Young-diagram inequalities for the SU(4) cross-coupled ladder

For each n ∈ ℤ, the sites aₙ and bₙ have four states (colours), P swaps two sites, and

H = Σₙ [P(aₙ, aₙ₊₁) + P(bₙ, bₙ₊₁) + P(aₙ, bₙ) + P(aₙ, bₙ₊₁) + P(bₙ, aₙ₊₁)].

Bound the ground-state energy per cell, e, in exact rationals.

Bounds are rounded outwards (lower ones down, upper ones up), but values after ≈ are rounded to the nearest. The gap and percentages come from the printed bounds.

Averaged over n, let x = ⟨P(aₙ, aₙ₊₁) + P(bₙ, bₙ₊₁)⟩/2, y = ⟨P(aₙ, bₙ)⟩ and z = ⟨P(aₙ, bₙ₊₁) + P(bₙ, aₙ₊₁)⟩/2, so that e = 2x + y + 2z. A block here is two groups of sites, with one coupling inside each and one between them. The sum P(A) of all swaps in a group equals Σ(column − row) over the boxes of its Young diagram, which has at most four rows and is written by row lengths. The swaps across are P(A; B) = P(A ∪ B) − P(A) − P(B), and α⊗β → γ gives the diagrams of A, B and A ∪ B. A block's lowest level, averaged over its images under the lattice's symmetries, is a linear inequality on the means, and a linear program combines these.

Single bonds give x ≥ −1, y ≥ −1 and z ≥ −1, so e ≥ −2 − 1 − 2 = −5. Such blocks of three or four gain nothing in x, y and z alone.

Blocks of five sites:
- P(a₁, b₁, a₃; a₂, b₂) is least for [21]⊗[11] → [2111], at −5 − 0 + 1 = −4, so x + z ≥ −4/3 (the last optimum had −2).
Then e = 2(x + z) + y ≥ −8/3 − 1 = −11/3 ≈ −3.6667. An optimal point is x = −2/3, y = −1, z = −2/3.

Blocks of six sites:
- P(a₁, b₁, a₃, b₃; a₂, b₂) is least for [211]⊗[2] → [2211], at −5 + 2 − 1 = −4, tied with [22]⊗[11] → [2211], [22]⊗[2] → [222] and [31]⊗[11] → [3111], so x + z ≥ −1 (was −4/3).
Then e = 2(x + z) + y ≥ −2 − 1 = −3. An optimal point is x = −2/3, y = −1, z = −1/3.

All two-group blocks of up to six among seven consecutive sites (ordered a₁, b₁, a₂, …), with 7 unknowns, stay at −3.

From above, take products of antisymmetrized blocks. A swap is −1 inside one, and between blocks its mean is the chance of equal colours. Periods of 1, 2, 3 and 4 cells were searched.
- Single sites, repeated every two cells: give colour 1 to a₁, colour 2 to b₁, colour 3 to a₂ and colour 4 to b₂. Then x = 0, y = 0 and z = 0, so e ≤ 0.
- Pairs, repeated every two cells: antisymmetrize a₁b₁ in colours {1, 2} and a₂b₂ in colours {3, 4}. Then x = 0, y = −1 and z = 0, so e ≤ −1.
- Up to four sites, repeated every two cells: antisymmetrize a₁b₁a₂b₂ in a singlet. Then x = (−2×1 + 2×1/4)/4 = −3/8, y = −1 and z = (−2×1 + 2×1/4)/4 = −3/8, so e ≤ −5/2 = −2.5.

Numerically, weighted clusters of 8 sites certify e ≥ −3.00001 (3 s), and a matrix-product state of bond dimension 32 certifies e ≤ −2.650 (4 s). The gap between the rational bounds −3 and −5/2 is 0.500, about 13% of the best upper bound's depth below the infinite-temperature energy of 1.25.

The matrix-product state has x = −0.412, y = −1.000 and z = −0.413 (uncertified).

With coupling J on the z bonds, e = 2x + y + 2Jz. Other blocks then matter too:
- 2P(b₁, a₂; a₁) − P(b₁, a₂) is least for [11]⊗[1] → [111], at 2(−3 + 1) − (−1) = −3, tied with [2]⊗[1] → [21], so 2x + 2y − z ≥ −3.
- 2P(a₁, a₂; b₁) − P(a₁, a₂) is least for [11]⊗[1] → [111], at 2(−3 + 1) − (−1) = −3, tied with [2]⊗[1] → [21], so −x + 2y + 2z ≥ −3.

J | optimal x, y, z | e ≥
0 to 1/4 | −1, −1/2, 0 | −5/2
1/4 to 1 | −2/3, −1, −1/3 | −7/3 − (2/3)J
1 to 7/4 | −1/3, −1, −2/3 | −5/3 − (4/3)J
7/4 to 4 | 0, −1/2, −1 | −1/2 − 2J